Overlapping pair projectors on a graph of eight sites and nine bonds

Each site has d states, and Pᵢⱼ projects two sites on the pair state (i,j) = Σₖ|kk⟩/√d. Enclose the lowest eigenvalue E₀ of
  (a) H = −4P₁₂ − 3P₂₃ − 3P₂₄ − 4P₂₅ − 4P₃₆ − 4P₄₆ − 2P₅₇ − 2P₆₇ − 4P₆₈, with d = 3
  (b) H = −2P₁₂ − 4P₂₃ − 4P₂₄ − P₂₅ − 4P₃₆ − 4P₄₆ − 4P₅₇ − P₆₇ − 2P₆₈, with d = 5
  (c) H = −3P₁₂ − 3P₂₃ − 2P₂₄ − 3P₂₅ − 3P₃₆ − 3P₄₆ − 2P₅₇ − 3P₆₇ − 2P₆₈, with d = 3

Bounds, including intermediate ones, are rounded outwards (lower ones down, upper ones up). Percentages come from the rounded numbers as printed.

(a) Giving each term its own lowest eigenvalue, E₀ ≥ −30. Two projectors that share a site obey PP′P = P/d², so their ranges overlap by 1/d. Divide each bond's coupling into weights w for its two ends. Around one site, Σ wP is then at most the top eigenvalue of the Gram matrix with diagonal w and other entries √(ww′)/d. That matrix is diagonal plus rank one, so a number λ, no less than any w, is at least that eigenvalue if Σ w/(dλ − (d − 1)w) ≤ 1. Split −H into the left sides of
  4P₁₂ + 3P₂₃ + 3P₂₄ + (5/2)P₂₅ ≤ 6.35, as 4/11.05 + 3/13.05 + 3/13.05 + 2.5/14.05 ≤ 0.9997
  (3/2)P₂₅ + 2P₅₇ ≤ 2.38, as 1.5/4.14 + 2/3.14 ≤ 0.9993
  4P₃₆ + 4P₄₆ + 2P₆₇ + 4P₆₈ ≤ 7.19, as 4/13.57 + 4/13.57 + 2/17.57 + 4/13.57 ≤ 0.9982
So E₀ ≥ −15.92.

For an upper bound, take a + b + c with a = (1,2)(3,4)(5,7)(6,8), b = (1,2)(3,6)(4,8)(5,7), c = (1,2)(3,8)(4,6)(5,7). Two such products, drawn together, form loops, and overlap by d^(loops − pairs). Pᵢⱼ multiplies that by 1 if i and j are an odd number of steps apart on a loop, by 1/d if an even number, and by 1/d² if on different loops. So
  ⟨a|H|a⟩ = −(10 + 20/9) = −110/9
  ⟨a|b⟩ = 1/3, ⟨a|H|b⟩ = −(1/3)(14 + 4/3 + 12/9) = −50/9
  ⟨a|c⟩ = 1/3, ⟨a|H|c⟩ = −(1/3)(14 + 4/3 + 12/9) = −50/9
  ⟨b|H|b⟩ = −(10 + 20/9) = −110/9
  ⟨b|c⟩ = 1/3, ⟨b|H|c⟩ = −(1/3)(14 + 4/3 + 12/9) = −50/9
  ⟨c|H|c⟩ = −(10 + 20/9) = −110/9
and ⟨H⟩ = [−110/9 + 2·(−50/9) + 2·(−50/9) − 110/9 + 2·(−50/9) − 110/9]/[1 + 2·(1/3) + 2·(1/3) + 1 + 2·(1/3) + 1] = −14.

Hence −15.92 ≤ E₀ ≤ −14, a gap of 18% of the trial energy's depth below the spectrum's mean (at −10/3). Numerically (uncertified) E₀ ≈ −15.4316, so the upper bound has 75% of the slack.

(b) Term by term, E₀ ≥ −26. Split −H into the left sides of
  2P₁₂ + 4P₂₃ + 4P₂₄ + (1/2)P₂₅ ≤ 5.06, as 2/17.3 + 4/9.3 + 4/9.3 + 0.5/23.3 ≤ 0.9973
  (1/2)P₂₅ + 2P₅₇ ≤ 2.03, as 0.5/8.15 + 2/2.15 ≤ 0.9916
  4P₃₆ + 4P₄₆ + (1/2)P₆₇ + 2P₆₈ ≤ 5.06, as 4/9.3 + 4/9.3 + 0.5/23.3 + 2/17.3 ≤ 0.9973
  2P₅₇ + (1/2)P₆₇ ≤ 2.03, as 2/2.15 + 0.5/8.15 ≤ 0.9916
So E₀ ≥ −14.18.

For an upper bound, take a + b with a = (1,8)(2,3)(4,6)(5,7), b = (1,8)(2,4)(3,6)(5,7). So
  ⟨a|H|a⟩ = −(12 + 14/25) = −314/25
  ⟨a|b⟩ = 1/5, ⟨a|H|b⟩ = −(1/5)(20 + 6/25) = −506/125
  ⟨b|H|b⟩ = −(12 + 14/25) = −314/25
and ⟨H⟩ = [−314/25 + 2·(−506/125) − 314/25]/[1 + 2·(1/5) + 1] = −13.84.

Hence −14.18 ≤ E₀ ≤ −13.84, a gap of 2.7% of the trial energy's depth below the spectrum's mean (at −26/25).

(c) Term by term, E₀ ≥ −24. Split −H into the left sides of
  3P₁₂ + 3P₂₃ + 2P₂₄ + (5/2)P₂₅ ≤ 5.32, as 3/9.96 + 3/9.96 + 2/11.96 + 2.5/10.96 ≤ 0.9978
  (1/2)P₂₅ + P₅₇ ≤ 1.1, as 0.5/2.3 + 1/1.3 ≤ 0.9867
  3P₃₆ + 3P₄₆ + (5/2)P₆₇ + 2P₆₈ ≤ 5.32, as 3/9.96 + 3/9.96 + 2.5/10.96 + 2/11.96 ≤ 0.9978
  P₅₇ + (1/2)P₆₇ ≤ 1.1, as 1/1.3 + 0.5/2.3 ≤ 0.9867
So E₀ ≥ −12.84.

For an upper bound, take a + b + c with a = (1,2)(3,6)(4,8)(5,7), b = (1,2)(3,8)(4,6)(5,7), c = (1,8)(2,3)(4,6)(5,7). So
  ⟨a|H|a⟩ = −(8 + 16/9) = −88/9
  ⟨a|b⟩ = 1/3, ⟨a|H|b⟩ = −(1/3)(11 + 2/3 + 11/9) = −116/27
  ⟨a|c⟩ = 1/9, ⟨a|H|c⟩ = −(1/9)(16 + 2/3 + 6/9) = −52/27
  ⟨b|H|b⟩ = −(8 + 16/9) = −88/9
  ⟨b|c⟩ = 1/3, ⟨b|H|c⟩ = −(1/3)(11 + 13/9) = −112/27
  ⟨c|H|c⟩ = −(8 + 16/9) = −88/9
and ⟨H⟩ = [−88/9 + 2·(−116/27) + 2·(−52/27) − 88/9 + 2·(−112/27) − 88/9]/[1 + 2·(1/3) + 2·(1/9) + 1 + 2·(1/3) + 1] = −1352/123 ≤ −10.9918.

Hence −12.84 ≤ E₀ ≤ −10.9918, a gap of 22% of the trial energy's depth below the spectrum's mean (at −8/3). Numerically E₀ ≈ −12.2169, so the upper bound has 66% of the slack.